Ground state of a quantum graph with one independent loop and six Dirichlet ends

The wires are AB, AD, BC, BE, CF, DG, EH, EJ, HI, IJ, AO, CO, DO, HO, IO, JO of length 1. On each, the Hamiltonian is −d²/dx². At an end marked O, ψ = 0. At the vertices A to J, ψ is continuous and its outgoing slopes add up to zero. Bound the lowest level λ₁.

Bounds are rounded outwards (lower ones down, upper ones up), and the tabulated energies are rounded up. Gaps come from the printed bounds.

The total length is 16, and cutting CF or DG would isolate a part from O, so rearrangement onto an interval with one free end gives λ₁ ≥ π²/1024 ≥ 0.00963.

The torsion function w solves −w″ = 1. Its vertex values, named after the vertices, obey Σ(own − neighbour's)/ℓ = Σℓ/2, summed over a vertex's wires, of lengths ℓ:

6A − 2B − 2D = 3
−2A + 6B − 2C − 2E = 3
−2B + 6C − 2F = 3
−2A + 6D − 2G = 3
−2B + 6E − 2H − 2J = 3
−2C + 2F = 1
−2D + 2G = 1
−2E + 6H − 2I = 3
−2H + 6I − 2J = 3
−2E − 2I + 6J = 3

So (A, B, C, D, E, F, G, H, I, J) = (218, 300, 248, 207, 287, 297, 256, 207, 187, 207)/98.

wire | ℓ | w, with x from the first end | maximum | ∫w | ∫w²
AB | 1 | 109/49 + 131x/98 − x²/2 | 150/49 at B | 2.726 | 7.492
AD | 1 | 109/49 + 19x/49 − x²/2 | 2.300 at x = 19/49 | 2.252 | 5.073
BC | 1 | 150/49 − 3x/98 − x²/2 | 150/49 at B | 2.879 | 8.315
BE | 1 | 150/49 + 18x/49 − x²/2 | 3.1287 at x = 18/49 | 3.078 | 9.478
CF | 1 | 124/49 + x − x²/2 | 3.031 at F | 2.864 | 8.224
DG | 1 | 207/98 + x − x²/2 | 128/49 at G | 2.446 | 6.003
EH | 1 | 41/14 − 31x/98 − x²/2 | 41/14 at E | 2.604 | 6.836
EJ | 1 | 41/14 − 31x/98 − x²/2 | 41/14 at E | 2.604 | 6.836
HI | 1 | 207/98 + 29x/98 − x²/2 | 2.156 at x = 29/98 | 2.094 | 4.388
IJ | 1 | 187/98 + 69x/98 − x²/2 | 2.156 at x = 69/98 | 2.094 | 4.388
AO | 1 | 109/49 − 169x/98 − x²/2 | 109/49 at A | 1.196 | 1.843
CO | 1 | 124/49 − 199x/98 − x²/2 | 124/49 at C | 1.349 | 2.354
DO | 1 | 207/98 − 79x/49 − x²/2 | 2.112 at D | 1.139 | 1.672
HO | 1 | 207/98 − 79x/49 − x²/2 | 2.112 at H | 1.139 | 1.672
IO | 1 | 187/98 − 69x/49 − x²/2 | 1.908 at I | 1.037 | 1.381
JO | 1 | 207/98 − 79x/49 − x²/2 | 2.112 at J | 1.139 | 1.672

For a positive function, the least value of −w″/w is a lower bound (Barta), so λ₁ ≥ 1/max w ≥ 0.3196. As a trial state, w gives λ₁ ≤ ∫w/∫w² ≈ 32.64/77.63, at most 0.4205.

Grounding one more vertex (ψ = 0 there) gives a lowest level of at most λ₂. The new torsion function peaks at 2.484 for A, 2 for B, 19/8 for C, 48/17 for D, 7/3 for E, 49/18 for F, 2.976 for G, 2.767 for H, 2.868 for I and 2.767 for J. With B grounded it has A = 1, C = 1, D = 3/2, E = 3/2, F = 3/2, G = 2, H = 3/2, I = 3/2, J = 3/2 and peaks at G, so Barta gives λ₂ ≥ 0.500.

With more digits, the energy of w is 32.6395/77.6263 ≈ 0.42047, and its variance is 16/77.6263 − 0.42047² ≈ 0.029321. Temple's bound is 0.42047 − 0.029321/(0.5 − 0.42047), so λ₁ ≥ 0.0517, no better than Barta's 0.3196. Each further step solves −v″ = w and replaces w by v. The table gives its energy and variance, and Temple's bound both with λ₂ ≥ 0.5 and with λ₂ ≥ 0.707, which an exact count of levels proves.

step | upper | variance | lower, with 0.5 | with 0.707 | smaller gap/upper | time so far
1 | 0.42047 | 0.029321 | 0.0517 | 0.3181 | 24% | <1 ms
2 | 0.4133 | 0.00063 | 0.4060 | 0.4111 | 0.53% | 3 ms
3 | 0.41239 | 0.000119 | 0.41103 | 0.41198 | 0.099% | 5 ms
4 | 0.412174 | 2.92×10⁻⁵ | 0.411841 | 0.412074 | 0.024% | 7 ms